Magnetization steps of spins 1 on a truncated triangular prism

All 18 sites have spin s = 1. H = Σ J Sᵢ·Sⱼ over 27 bonds:
J = 1 on the path 1–2–…–18, 1–14, 1–15, 2–4, 3–9, 5–7, 6–18, 8–10, 11–13, 12–17, 16–18
Bound the lowest energy E(S) of each total spin. With M the total Sᶻ, which M are provably the ground state's in H − hM?

Bounds on E(S) are rounded outwards (lower ones down, upper ones up). Gaps come from the printed bounds.

The polarized state has E(18) = 27×1 = 27. A magnon Σ uᵢS⁻ᵢ lowers this by ε if εuᵢ = Σⱼ J sⱼ(uᵢ − uⱼ). Here Σⱼ J sⱼ is 3 on every site, which leads to ε(ε − 3)³(ε − 5)⁴(ε² − 5ε + 2)(ε² − 5ε + 3)²(ε² − 5ε + 5)² = 0. The largest ε is 5 (4-fold). With each spin split into 2s spins 1/2, magnons are bosons whose hard cores and SᶻSᶻ repulsion (J > 0) only raise the energy, so E(18 − k) ≥ 27 − 5k, and ε is the saturation field. A mode with this ε has u = 1 on {3,5,8} and −1 on {4,7,9}, and 0 elsewhere. Another lives on {12…17}. No bond joins these sets, so the bound is attained for k ≤ 2, and M jumps by at least 2 at h = 5.

For S = 9, split H − 3M into solvable pieces, whose minima add up to a lower bound. S(A) sums the spins on the sites A, and a ⊗ b → c gives the sizes of two spins and of their sum. M′ is a piece's own M:
  S₁·S₂ − M′ is least at 1 ⊗ 1 → 0: −2 − 1×0 = −2; likewise S₆·S₁₈ and S₁₀·S₁₁
  S₃·S₉ − M′ is least at 1 ⊗ 1 → 0: −2 − 1×0 = −2; likewise S₄·S₅, S₇·S₈, S₁₂·S₁₇, S₁₃·S₁₄ and S₁₅·S₁₆
  0.5 S(1,14,15)² − 2M′ is least at spin 1: 0.5×2 − 2×1 = −1; likewise S(2,3,4)², S(5,6,7)², S(8,9,10)², S(11,12,13)² and S(16,17,18)²
The pieces' fields total 2 + 1 = 3 on every site. Subtract the squares' s(s+1) terms, 18. The sum is −3×2 − 6×2 − 6×1 − 18 = −42, so at M = S, E(S) ≥ −42 + 3S.

A moment bound minimizes ⟨H⟩ requiring only ⟨O†O⟩ ≥ 0 for spin polynomials O of a given degree, and that S² acts as S(S+1) in the moments used. From degree 2 it also uses two facts about a sector's lowest state: ⟨[H, Sᵢ·Sⱼ×Sₖ]⟩ = 0, and ⟨[O, [H, O]]⟩ ≥ 0 for O = Σ c Sᵢ·Sⱼ. At S = 9 the sizes are 18 (<0.1 s) and 1068 (4 s) moments. Certified bounds on E(S), with the pieces retuned for each S:
S | multiplets | magnons ≥ | pieces ≥ | degree 1 ≥ | degree 2 ≥ | trial ≤
17 | 17 | 22.000 | 22.000 | 6.499 | 21.486 | 22.000
16 | 153 | 17.000 | 17.000 | 1.777 | 16.261 | 17.000
15 | 951 | 12.000 | 12.000 | −2.667 | 11.328 | 12.317
14 | 4539 | 7.000 | 7.000 | −6.834 | 6.686 | 7.846
13 | 17,595 | 2.000 | 2.000 | −10.723 | 2.333 | 3.678
12 | 57,324 | −3.000 | −3.000 | −14.334 | −1.730 | −0.240
11 | 160,548 | −8.000 | −7.000 | −17.667 | −5.501 | −3.985
10 | 392,598 | −13.000 | −11.000 | −20.723 | −8.978 | −7.399
9 | 847,382 | −18.000 | −15.000 | −23.501 | −12.159 | −10.632
8 | 1,626,322 | −23.000 | −18.000 | −26.001 | −15.040 | −13.322
7 | 2,787,966 | −28.000 | −21.000 | −28.223 | −17.617 | −15.815
6 | 4,276,350 | −33.000 | −24.000 | −30.167 | −19.885 | −18.069
5 | 5,860,206 | −38.000 | −26.000 | −31.834 | −21.838 | −20.124
4 | 7,131,024 | −43.000 | −28.000 | −33.223 | −23.469 | −21.927
3 | 7,596,144 | −48.000 | −30.000 | −34.334 | −24.770 | −23.400
2 | 6,857,307 | −53.000 | −32.000 | −35.167 | −25.722 | −24.339
1 | 4,805,595 | −58.000 | −34.000 | −35.723 | −26.315 | −25.031
0 | 1,730,787 | −63.000 | −36.000 | −36.001 | −26.582 | −25.543

Relative to the spectrum's width, about 27 + 25.543 = 52.543, the worst gaps to the trial energies are 71% for magnons (at S = 0), 20% for pieces (at S = 0), 30% for degree 1 (at S = 17) and 3.5% for degree 2 (at S = 6).

M = S is lowest wherever its trial energy − hS is below the lower bound − hS′ of every other spin S′. That proves no step below saturation.